A particle in a floor plan of eight rectangles

A B C
D E ·
F G H

The columns are 2, 2 and 1 wide, and the rows, from the top, 3, 2 and 1 high. Bound the lowest eigenvalue λ of the continuum −∇² in the lettered region, with ψ = 0 on its walls. Which shared edges matter most to the lower bound?

Bounds are rounded outwards (lower ones down, upper ones up). Gaps and losses come from the printed bounds.

Enlarging the region lowers λ, so the enclosing 5×6 box gives λ ≥ π²(1/25 + 1/36) ≥ 0.6689. Rounding it into a disc of the same area 28 also lowers it (Faber–Krahn), so λ ≥ 2.4048²π/28 ≥ 0.6488. Along a wall-to-wall chord of length ℓ, the kinetic energy is at least π²/ℓ² per unit probability. Summed over the axis-parallel chords through a point, 1/ℓ² is 1/36 + 1/25 = 61/900 in A, B, F and G; 1/36 + 1/16 = 13/144 in D and E; 1/25 + 1/9 = 34/225 in C; 1/25 + 1 = 26/25 in H. So λ ≥ 61π²/900 ≥ 0.6689.

The inscribed 4×6 rectangle ABDEFG gives λ ≤ 13π²/144 ≤ 0.8911. A better trial state mixes the normalized ground states of two rectangles, each extended by zero: u₁ on ABDEFG (4×6, level 0.8911) and u₂ on ABC (5×3, level 1.492). Where they overlap, (∫uᵢuⱼ, ∫∇uᵢ·∇uⱼ) is (0.558, 0.374) for u₁u₂. These are rounded to the safe side, and ψ = 5u₁ + u₂ has ∫ψ² ≥ 31.58 and ∫|∇ψ|² ≤ 27.5095, so λ ≤ 0.8712.

Hersch's method gives each shared edge its own number p, and adds p∫ψ² over that edge to the energy on one side and −p∫ψ² on the other, which changes nothing in total. Each rectangle then separates into intervals with these Robin coefficients at their ends (∞ at walls), and λ is at least the lowest rectangle's level. The table gives each interval's two coefficients and its ground state, with rounded constants and coordinates measured within the rectangle, and adds up the exact levels, each rounded down.

rectangle | x ends: ground state | y ends: ground state | level ≥
A | (∞, −0.12): sin(0.701x) | (0.04, ∞): sin(0.548(3−y)) | 0.490 + 0.300 = 0.790
B | (0.12, 1.1): sin(0.623(2−x) + 0.52) | (0.22, ∞): sin(0.635(3−y)) | 0.388 + 0.402 = 0.790
C | (−1.1, ∞): sinh(0.553(1−x)) | (∞, ∞): sin(πy/3) | −0.307 + 1.096 = 0.789
D | (∞, −0.08): sin(0.731x) | (0.95, −0.04): sin(0.502y + 0.49) | 0.534 + 0.252 = 0.786
E | (0.08, ∞): sin(0.833(2−x)) | (0.87, −0.22): sin(0.304y + 0.34) | 0.694 + 0.092 = 0.786
F | (∞, 0.04): sin(0.810x) | (∞, −0.95): sin(0.385y) | 0.656 + 0.148 = 0.804
G | (−0.04, 3.02): sin(0.649(2−x) + 0.21) | (∞, −0.87): sin(0.616y) | 0.420 + 0.380 = 0.800
H | (−3.02, ∞): sinh(3.01(1−x)) | (∞, ∞): sin(πy) | −9.032 + 9.869 = 0.837

Hence λ ≥ 0.786, set by D and E. Subdividing tightens this. Each row below uses the optimal p on its grid for the lower bound, and Rayleigh–Ritz with piecewise biquadratic functions for the upper one. Graded parts grow as 1:3:5:… from both ends.

parts per side | numbers p | functions | lower | upper | gap/upper | time
1 | 9 | 19 | 0.789 | 0.829 | 4.8% | 5 ms
2 equal | 50 | 101 | 0.799 | 0.819 | 2.4% | 10 ms
4 equal | 228 | 457 | 0.8069 | 0.8165 | 1.2% | 20 ms
8 equal | 968 | 1937 | 0.8113 | 0.8157 | 0.54% | 70 ms
8 graded | 968 | 1937 | 0.8132 | 0.8153 | 0.26% | 70 ms
16 graded | 3984 | 7969 | 0.81462 | 0.81521 | 0.072% | 0.4 s

The certificate's 0.786 closes 80% of the gap between the chords' 0.6689 and the upper bound 0.81521.

The undivided rectangles give 0.7895 with optimal p. Here one edge at a time is held at p = 0, a plain Neumann cut, and the others are re-optimized.

edge | size of its best p | λ ≥ | loss
B–C | 1.10 | 0.6325 | 0.1570
D–F | 0.96 | 0.7346 | 0.0549
E–G | 0.87 | 0.7411 | 0.0484
B–E | 0.22 | 0.7561 | 0.0334
A–B | 0.12 | 0.7735 | 0.0160
G–H | 3.03 | 0.7842 | 0.0053
D–E | 0.08 | 0.7850 | 0.0045
A–D | 0.04 | 0.7890 | 0.0005
F–G | 0.04 | 0.7895 | <0.0001

The largest p, 3.03 at G–H, isn't the most needed: its two rectangles hold 1.1% of the best trial state, and those of B–C hold 36%.